The mixture A₂₀B₁₀ in a one-dimensional trap, with contact forces

20 bosons A of mass 2 and ten bosons B of mass 1 move in ℝ, each with p²/2m + ½mx² (ħ = ω = 1). A pair at distance r has V = −0.1δ(r) for AA, V = −0.2δ(r) for AB and V = −0.2δ(r) for BB. E is the ground-state energy.

Bounds, including those on the pairs' levels, are rounded outwards (lower ones down, upper ones up). The gap and percentages come from the printed numbers.

The total mass is 40 + 10 = 50. Post's identity makes H − 1/2 a sum of pair terms ½wp² + ½kr² + V, with k = mm′/50 and w = (m + m′)²/(50mm′). For gδ(r) the lowest level is η√(wk), where 2Γ(¾ − η/2)/Γ(¼ − η/2) = −γ and γ = g/(w³k)^¼.
pair | number | k | w | √(wk) | γ | η | level ≥
AA | 190 | 2/25 | 2/25 | 0.08000 | −1.250 | −0.6615 | −0.0530
AB | 200 | 1/25 | 9/100 | 0.06000 | −2.72166 | −3.6709 | −0.2203
BB | 45 | 1/50 | 2/25 | 0.04000 | −3.53553 | −6.2302 | −0.2493
So E ≥ 0.5 − 190 × 0.0530 − 200 × 0.2203 − 45 × 0.2493 = −64.8485.

The internal kinetic energy of A₂₀ and B₁₀ can be reshared, since any normalized mix of pᵢ − P/N, pⱼ − P′/N′ and two species' relative momentum is conjugate to r, with P and P′ their total momenta. A share s from N bosons of total mass M gives like pairs w = 4s/M, and n unlike pairs √w = Σ√(s(N − 1)²/Mn) + √((M + M′)²/50MM′n). A gives 0.55 (was 4/5) to AA and 0.45 (was 1/5) to AB; B gives 0.7 (was 4/5) to AB and 0.3 (was 1/5) to BB (20 ms to optimize).
pair | w, rounded down | √(wk) | γ | η | level ≥
AA | 0.55 × 1/10 ≥ 0.055000 | 0.06633 | −1.6556 | −1.2914 | −0.0857
AB | [√(0.45 × 361/8000) + √(0.7 × 81/2000) + √(1/1600)]² ≥ 0.11281 | 0.06717 | −2.29749 | −2.5942 | −0.1743
BB | 0.3 × 2/5 ≥ 0.12000 | 0.04899 | −2.60847 | −3.3665 | −0.1650
Now E ≥ 0.5 − 190 × 0.0857 − 200 × 0.1743 − 45 × 0.1650 = −58.0680.

From above take exp(−½Σar²), with a = 0.33 for AA, 0.28 for AB and 0.19 for BB. A pair has ⟨r²⟩ = (1/2)R and ⟨δ⟩ = 1/√(πR), where R is its resistance in a network of conductances a. Modes within A have stiffness 20 × 0.33 + 10 × 0.28 = 9.4 and within B have stiffness 20 × 0.28 + 10 × 0.19 = 7.5. Energies are rounded up.
pair | R | (1/4)a(1/m + 1/m′) | (1/4)kR | ⟨V⟩ | all such pairs
AA | 2/9.4 ≈ 0.2128 | 0.0825 | 0.0043 | −0.1223 | −6.7450
AB | (19/20)/9.4 + (9/10)/7.5 + 1/56.00 ≈ 0.2389 | 0.1050 | 0.0024 | −0.2308 | −24.6800
BB | 2/7.5 ≈ 0.26667 | 0.0950 | 0.0014 | −0.2185 | −5.4945
With the centre of mass, E ≤ −36.4195.

So −58.0680 ≤ E ≤ −36.4195. The gap 21.6485 is 27% of the trial state's Σ|⟨V⟩| = 79.2, and resharing closed 24% of Post's. Gaussians of the unrounded widths overshoot the reshared levels by totals of 6.1418 for AA, 12.7882 for AB and 2.7180 for BB, leaving 0.0005 for the trial state's extra kinetic energy and rounding.

Changing only AB gives:
V for AB | A's share to AB | Post | reshared | upper
0.2δ(r) | 0.08 | −6.829 | −0.198 | 14.882
−0.1δ(r) | 0.26 | −30.629 | −27.030 | −16.338
−0.4δ(r) | 0.65 | −198.469 | −150.128 | −95.246